Weighted cluster bounds for the site-dependent Hubbard model on the square bilayer at n = 1/2

Spin-½ electrons move on an infinite two-dimensional lattice with sites A, B, C and D in each cell. Each cell's bonds, with the far end's cell offset in brackets, are of two types:
  α: A–C, B–D, C–A(1,0), D–B(1,0), C–A(0,1), D–B(0,1), C–A(1,1), D–B(1,1), with t = 1
  β (between the layers): A–B, C–D, with t = 1.5
Each site has five bonds.

  H = −Σ_bonds t T_ij + Σ_sites U d_i,

with T_ij = Σ_σ (c†_iσ c_jσ + h.c.), n_i = n_i↑ + n_i↓ and d_i = n_i↑ n_i↓. Here U = 2 on A and D; U = −4 on B and C. There are n = 1/2 electrons per site, or 2 per cell, and e is the ground-state energy per site. How well do clusters of 2 to 8 sites, and stars, bound e from below?

Bounds are rounded outwards (lower ones down, upper ones up), and levels are rounded down unless marked “about”. Unless stated otherwise, gaps and percentages come from the printed numbers.

Single bonds. Sharing each site's terms equally among its bonds writes H − μ Σ n_i, with μ = −5.5, as a sum of two-site operators h.
  α, 8 per cell (1 = A, 2 = C): h = −T_12 + 0.4 d_1 − 0.8 d_2 + 1.1(n_1 + n_2). Its covalent and two ionic singlets form [[2.2, −√2, −√2], [−√2, 2.6, 0], [−√2, 0, 1.4]]. With N = 0 to 4 electrons the lowest levels are 0, 0.1, 0.0009, 3.1 − 0.2√34 ≥ 1.9338 and 4.
  β, 2 per cell (1 = A, 2 = B): h = −1.5 T_12 + 0.4 d_1 − 0.8 d_2 + 1.1(n_1 + n_2). Its covalent and two ionic singlets form [[2.2, −1.5√2, −1.5√2], [−1.5√2, 2.6, 0], [−1.5√2, 0, 1.4]]. The levels are 0, −0.4, −0.9651, 3.1 − 0.3√29 ≥ 1.4844 and 4.
A cell has ⟨Σ n_i⟩ = 2, so e ≥ [8 × (0) + 2 × (−0.9651) − 5.5 × 2]/4 ≥ −3.2326.

Stars. Give each site its own terms, with μ = −2.4, and half of each of its bonds. Its neighbours then enter through a single orbital 2, with hopping ½√(Σt²).
  A and D: Σt² = 4 × 1² + 1.5², so h = −1.25 T_12 + 2 d_1 + 2.4 n_1, with lowest levels 0, 1.2 − 0.05√1201 ≥ −0.5328, −1.0308, 4.6 − 0.05√2561 ≥ 2.0696 and 6.8 for N = 0 to 4.
  B and C: Σt² = 4 × 1² + 1.5², so h = −1.25 T_12 − 4 d_1 + 2.4 n_1, with lowest levels 0, 1.2 − 0.05√1201 ≥ −0.5328, −1.3555, 1.6 − 0.05√881 ≥ 0.1159 and 0.8 for N = 0 to 4.
So e ≥ [2 × (−1.0308) + 2 × (−1.3555) − 2.4 × 2]/4 ≥ −2.3932.

Upper bounds come from trial states. Uncorrelated sites, filled at random so as to minimize just the on-site terms, have energy −1. A BCS state (on-site pair amplitudes up to 0.31) gives e ≤ −1.7708. Separate strips holding 4/5 of the bonds, in matrix-product states of bond dimension 50, give e ≤ −1.6750. A gap is the distance from a lower bound to −1.7708, relative to the energy −1 + 1.7708 = 0.7708 gained over the uncorrelated sites.

Anderson's clusters. Averaging a ground state over the lattice's symmetries keeps its energy and gives equivalent terms equal means. The equivalent sites are A ~ D and B ~ C. So if a cluster operator h has the same total coefficient, for each type of term, as one cell of H − μ Σ n_i, then 4e − 2μ = ⟨h⟩, which is at least the lowest level λ of h over all sectors of particle number and Sᶻ. Each bound has its own best μ, and a cluster's means refer to a mixture of the lowest states of h with the right density. The table gives the lower bound on e when each total is shared equally, and when the shares are optimized. Sites are named by position, so B10 is site B of cell (1,0).
row | sites | shape | bonds | largest sector | equal weights | optimized | gap | seconds
(a) | A00 B00 C00 | path | 1α 1β | 9 | −3.2956 | −2.9170 | 149% | <0.1
(b) | A00 B00 C00 D00 | 4-ring | 2α 2β | 36 | −2.8817 | −2.8817 | 144% | <0.1
(c) | A00 C00 D00 A01 | star | 2α 1β | 36 | −2.8985 | −2.8791 | 144% | <0.1
(d) | A00 B00 C00 D00 A01 | 4-ring, one dangling site | 3α 2β | 100 | −2.7626 | −2.6816 | 118% | 0.2
(e) | A00 C00 D00 A01 A10 | star | 3α 1β | 100 | −2.8261 | −2.8229 | 136% | 0.1
(f) | A00 B00 C00 D00 A01 B01 | two 4-rings | 4α 3β | 400 | −2.5596 | −2.4262 | 85% | 0.4
(g) | A00 C00 D00 A01 A10 A11 | star | 4α 1β | 400 | −2.7267 | −2.6911 | 119% | 0.2
(h) | C00 D00 A01 B01 C01 D01 A11 | three 4-rings | 6α 3β | 1225 | −2.3681 | −2.3072 | 70% | 0.9
(i) | A00 B00 C00 D00 A01 A10 A11 | 4-ring, three dangling sites | 5α 2β | 1225 | −2.5985 | −2.4606 | 89% | 0.9
(j) | C00 D00 A01 B01 C01 D01 A11 B11 | six 4-rings | 8α 4β | 4900 | −2.1919 | −2.1919 | 55% | 2
(k) | A00 B00 C00 D00 A01 A10 A11 B11 | two 4-rings, two dangling sites | 6α 3β | 4900 | −2.5123 | −2.3116 | 70% | 4
With equal weights (i) and (k) each lose to some smaller cluster. At equal size, optimized (c) beats (b) despite having fewer bonds.

Number the sites as listed, from 1. Row (a) has bonds α 13, β 12. Its optimized weights, at μ = −5.83, round to
  h = −8 T_13 − 3 T_12 + 4 d_1 − d_2 − 7 d_3 + 11.66 n_1 + 2.59 n_2 + 9.07 n_3.
With 0, 1, 2, … electrons the lowest levels are about 0.000, 0.34, −0.010, 3.16, 5.22, 22.87, 42.64. The proved minimum gives e ≥ [−0.0099 − 5.83 × 2]/4 ≥ −2.9175. A separate certificate, not shown, has less rounded coefficients, and its own minimum over all particle numbers gives −2.9170.

Row (d) has bonds α 13 24 35, β 12 34. Its optimized weights, at μ = −3.53, round to
  h = −4.68 T_13 − 0.61 T_24 − 2.71 T_35 − 1.98 T_12 − 1.02 T_34 + 1.06 d_1 + 0.56 d_4 + 2.38 d_5 − 0.54 d_2 − 7.46 d_3 + 5.86 n_1 − 0.14 n_4 + 1.34 n_5 + 0.31 n_2 + 6.75 n_3.
The levels are about 0.00, −1.64, −3.666, −3.668, −3.670, −3.38, −2.70, 0.45, 4.79, 14.51, 24.24. The proved minimum gives e ≥ [−3.6697 − 3.53 × 2]/4 ≥ −2.6825. A separate certificate with less rounded coefficients gives −2.6816.

Row (f) has bonds α 13 24 35 46, β 12 34 56. Its optimized weights, at μ = −3.16, round to
  h = −2.35(T_13 + T_35)/2 − 5.65(T_24 + T_46)/2 − 1.65(T_12 + T_56)/2 − 1.35 T_34 + 2.25(d_1 + d_5)/2 + 1.75 d_4 − 4.55(d_2 + d_6)/2 − 3.45 d_3 + 0.83(n_1 + n_5)/2 + 5.49 n_4 + 3.84(n_2 + n_6)/2 + 2.48 n_3.
The levels are about 0.00, −1.57, −3.385, −3.383, −3.384, −3.28, −3.377, −1.99, −0.48, 1.79, 4.08, 12.14, 21.28. The proved minimum gives e ≥ [−3.3853 − 3.16 × 2]/4 ≥ −2.4264. A separate certificate with less rounded coefficients gives −2.4262.

Row (h) has bonds α 13 17 24 35 46 57, β 12 34 56. In its certificate, at μ = −3.02, h is the sum over rows of the coefficient times the average of the operators.
operators | equal share | mean at equal shares (uncertified) | optimized coefficient, rounded
T_ij on α bonds, total −8:
  T_13, T_35 | 1/3 | 0.82 | −4.09
  T_17, T_57 | 1/3 | 0.87 | −2.43
  T_24, T_46 | 1/3 | 0.93 | −1.48
T_ij on β bonds, total −3:
  T_12, T_56 | 2/3 | 0.26 | −1.66
  T_34 | 1/3 | 0.55 | −1.34
d_i on A and D, total 4:
  d_2, d_6 | 1/2 | 0.02 | 2.13
  d_3 | 1/4 | 0.03 | 0.53
  d_7 | 1/4 | 0.05 | 1.34
d_i on B and C, total −8:
  d_1, d_5 | 2/3 | 0.12 | −6.65
  d_4 | 1/3 | 0.33 | −1.35
n_i on A and D, total 6.04:
  n_2, n_6 | 1/2 | 0.24 | 0.84
  n_3 | 1/4 | 0.39 | 3.84
  n_7 | 1/4 | 0.42 | 1.36
n_i on B and C, total 6.04:
  n_1, n_5 | 2/3 | 0.52 | 4.74
  n_4 | 1/3 | 0.98 | 1.3
The levels are about 0.00, −1.44, −3.191, −3.174, −3.188, −3.09, −3.185, −1.89, −0.64, 1.20, 3.09, 5.17, 8.15, 14.06, 20.16. The proved minimum gives e ≥ [−3.1906 − 3.02 × 2]/4 ≥ −2.3077. A separate certificate with less rounded coefficients gives −2.3072. Equal weights let ⟨n_4⟩ exceed ⟨n_1⟩ by 0.46, and the optimum brings both to about 0.66.

Reweighting (h) gains 0.0609, or 10% of its gap at equal weights. By the unrounded bounds of separate runs, reweighting only n_i gives 71% of that gain, only d_i gives 53% and only T_ij gives 25%. Reweighting all but n_i gives 58%, all but d_i gives 94% and all but T_ij gives 74%.

The gap 0.5364 of (h) splits among the terms of H by the difference of their uncertified means:
term | coefficient per site | mean in the bound | in the best trial state | part of the gap
T_ij on α bonds | −2 | 0.7976 | 0.4255 | 0.744
T_ij on β bonds | −0.75 | 0.4972 | 0.6490 | −0.114
d_i on A and D | 1 | 0.0281 | 0.0223 | −0.006
d_i on B and C | −2 | 0.1836 | 0.2278 | −0.088

Result: −2.1919 ≤ e ≤ −1.7708, a gap of 55%. The lower bound comes from row (j), by a separate certificate that is not shown.